Concavity in a coupling for hard-core bosons on a sawtooth ring of four triangles

The bonds ⟨ij⟩ are 1–2, 1–3, 1–7, 1–8, 2–3, 3–4, 3–5, 4–5, 5–6, 5–7, 6–7, 7–8. N bosons, at most one to a site, have H = Σ [V nᵢnⱼ − t(bᵢ†bⱼ + bⱼ†bᵢ)]. Bound the lowest eigenvalue E(V) over the whole range given, and at its midpoint the ground-state mean O of dH/dV, which is Σ nᵢnⱼ.
  (a) N = 6; t = 2 on 1–3, 1–7, 3–5, 5–7 and 1 elsewhere; −2 ≤ V ≤ 0
  (b) N = 6; t = 3; −7 ≤ V ≤ −1
  (c) N = 6; t = 2; −2 ≤ V ≤ 0

Bounds are rounded outwards (lower ones down, upper ones up). Percentages come from the rounded numbers as printed.

(a) No off-diagonal element is positive, so by Perron–Frobenius some ground state is nonnegative and has every symmetry. Up to the site permutations (1 3 5 7)(2 4 6 8) and (1 3)(4 8)(5 7), the amplitudes (with their weights) are ψ₁ on 11111100 (8), ψ₂ on 11111010 (4), ψ₃ on 11110110 (8), ψ₄ on 11110101 (4), ψ₅ on 11101110 (2), ψ₆ on 11011101 (2). The weight w counts the configurations that share an amplitude. H is symmetric for the squared norm Σ wψ², and ⟨H⟩ = Σ wψ(Hψ)/Σ wψ². On the amplitudes, H acts as
  (Hψ)₁ = (−2 + 7V)ψ₁ − ψ₂ − 2ψ₃ − ψ₄
  (Hψ)₂ = −2ψ₁ + 8Vψ₂ − 2ψ₃
  (Hψ)₃ = −2ψ₁ − ψ₂ + (−2 + 6V)ψ₃ − ψ₄ − ψ₅ − ψ₆
  (Hψ)₄ = −2ψ₁ − 2ψ₃ + 5Vψ₄ − 4ψ₆
  (Hψ)₅ = −4ψ₃ + 8Vψ₅
  (Hψ)₆ = −4ψ₃ − 8ψ₄ + 4Vψ₆

For any positive ψ, the lowest level is a weighted average of the entry-by-entry ratios Hψ/ψ, as the overlap of ψ with that nonnegative ground state shows. So the least ratio is a lower bound (Barta). Barta's bound at the two ends:
  at V = −2, ψ = (52, 55, 51, 39, 54, 44) gives Hψ = (−1028, −1086, −1010, −772, −1068, −868) and E ≥ −1010/51 ≥ −19.81
  at V = 0, ψ = (15, 10, 22, 32, 12, 44) gives Hψ = (−116, −74, −172, −250, −88, −344) and E ≥ −86/11 ≥ −7.82
A minimum of linear functions is concave, so in between E lies above the chord through these bounds: E ≥ −7.82 + 5.995V.

The trial state (9, 7, 11, 11, 8, 14) gives
  E ≤ [−4176 − 1120 − 7040 − 4224 − 704 − 3696 + (4536 + 1568 + 5808 + 2420 + 1024 + 1568)V]/(648 + 196 + 968 + 484 + 128 + 392) = (−20960 + 16924V)/2816,
so −13.815 ≤ E(−1) ≤ −13.45. The midpoint's ground state is a trial state at both ends, so E(midpoint ± s) ≤ E(midpoint) ± sO. Thus (−7.82 + 13.45) ≤ O ≤ (−13.45 + 19.81), or 5.630 ≤ O ≤ 6.360. Numerically (uncertified) E(−1) ≈ −13.457 and O ≈ 5.998, so the range is 12% of |O|.

(b) Now
  (Hψ)₁ = (−3 + 7V)ψ₁ − 3ψ₂ − 3ψ₃ − 3ψ₄
  (Hψ)₂ = −6ψ₁ + 8Vψ₂ − 6ψ₃
  (Hψ)₃ = −3ψ₁ − 3ψ₂ + (−3 + 6V)ψ₃ − 3ψ₄ − 3ψ₅ − 3ψ₆
  (Hψ)₄ = −6ψ₁ − 6ψ₃ + 5Vψ₄ − 6ψ₆
  (Hψ)₅ = −12ψ₃ + 8Vψ₅
  (Hψ)₆ = −12ψ₃ − 12ψ₄ + 4Vψ₆

Barta's bound at the two ends:
  at V = −7, ψ = (26, 49, 27, 15, 50, 15) gives Hψ = (−1625, −3062, −1680, −933, −3124, −924) and E ≥ −125/2 = −62.5
  at V = −1, ψ = (23, 24, 35, 36, 29, 46) gives Hψ = (−515, −540, −789, −804, −652, −1036) and E ≥ −789/35 ≥ −22.55
The chord gives E ≥ −15.894 + 6.658V, with its left end kept and its slope rounded down.

The trial state (10, 14, 12, 9, 15, 10) gives
  E ≤ [−10800 − 7392 − 20160 − 6912 − 4320 − 5040 + (5600 + 6272 + 6912 + 1620 + 3600 + 800)V]/(800 + 784 + 1152 + 324 + 450 + 200) = (−54624 + 24804V)/3710,
so −42.526 ≤ E(−4) ≤ −41.46. The ends then give (−22.55 + 41.46)/3 ≤ O ≤ (−41.46 + 62.5)/3, or 6.303 ≤ O ≤ 7.014. Numerically E(−4) ≈ −41.467 and O ≈ 6.695, so the range is 11% of |O|.

(c) Now
  (Hψ)₁ = (−2 + 7V)ψ₁ − 2ψ₂ − 2ψ₃ − 2ψ₄
  (Hψ)₂ = −4ψ₁ + 8Vψ₂ − 4ψ₃
  (Hψ)₃ = −2ψ₁ − 2ψ₂ + (−2 + 6V)ψ₃ − 2ψ₄ − 2ψ₅ − 2ψ₆
  (Hψ)₄ = −4ψ₁ − 4ψ₃ + 5Vψ₄ − 4ψ₆
  (Hψ)₅ = −8ψ₃ + 8Vψ₅
  (Hψ)₆ = −8ψ₃ − 8ψ₄ + 4Vψ₆

Barta's bound at the two ends:
  at V = −2, ψ = (35, 44, 45, 37, 50, 43) gives Hψ = (−812, −1024, −1048, −862, −1160, −1000) and E ≥ −862/37 ≥ −23.30
  at V = 0, ψ = (15, 15, 25, 28, 18, 38) gives Hψ = (−166, −160, −278, −312, −200, −424) and E ≥ −212/19 ≥ −11.16
The chord gives E ≥ −11.16 + 6.07V.

The trial state (8, 9, 12, 12, 11, 15) gives
  E ≤ [−5248 − 2880 − 12864 − 6720 − 2112 − 5760 + (3584 + 2592 + 6912 + 2880 + 1936 + 1800)V]/(512 + 324 + 1152 + 576 + 242 + 450) = (−35584 + 19704V)/3256,
so −17.230 ≤ E(−1) ≤ −16.98. The ends then give (−11.16 + 16.98) ≤ O ≤ (−16.98 + 23.3), or 5.820 ≤ O ≤ 6.320. Numerically E(−1) ≈ −16.985 and O ≈ 6.079, so the range is 8.2% of |O|.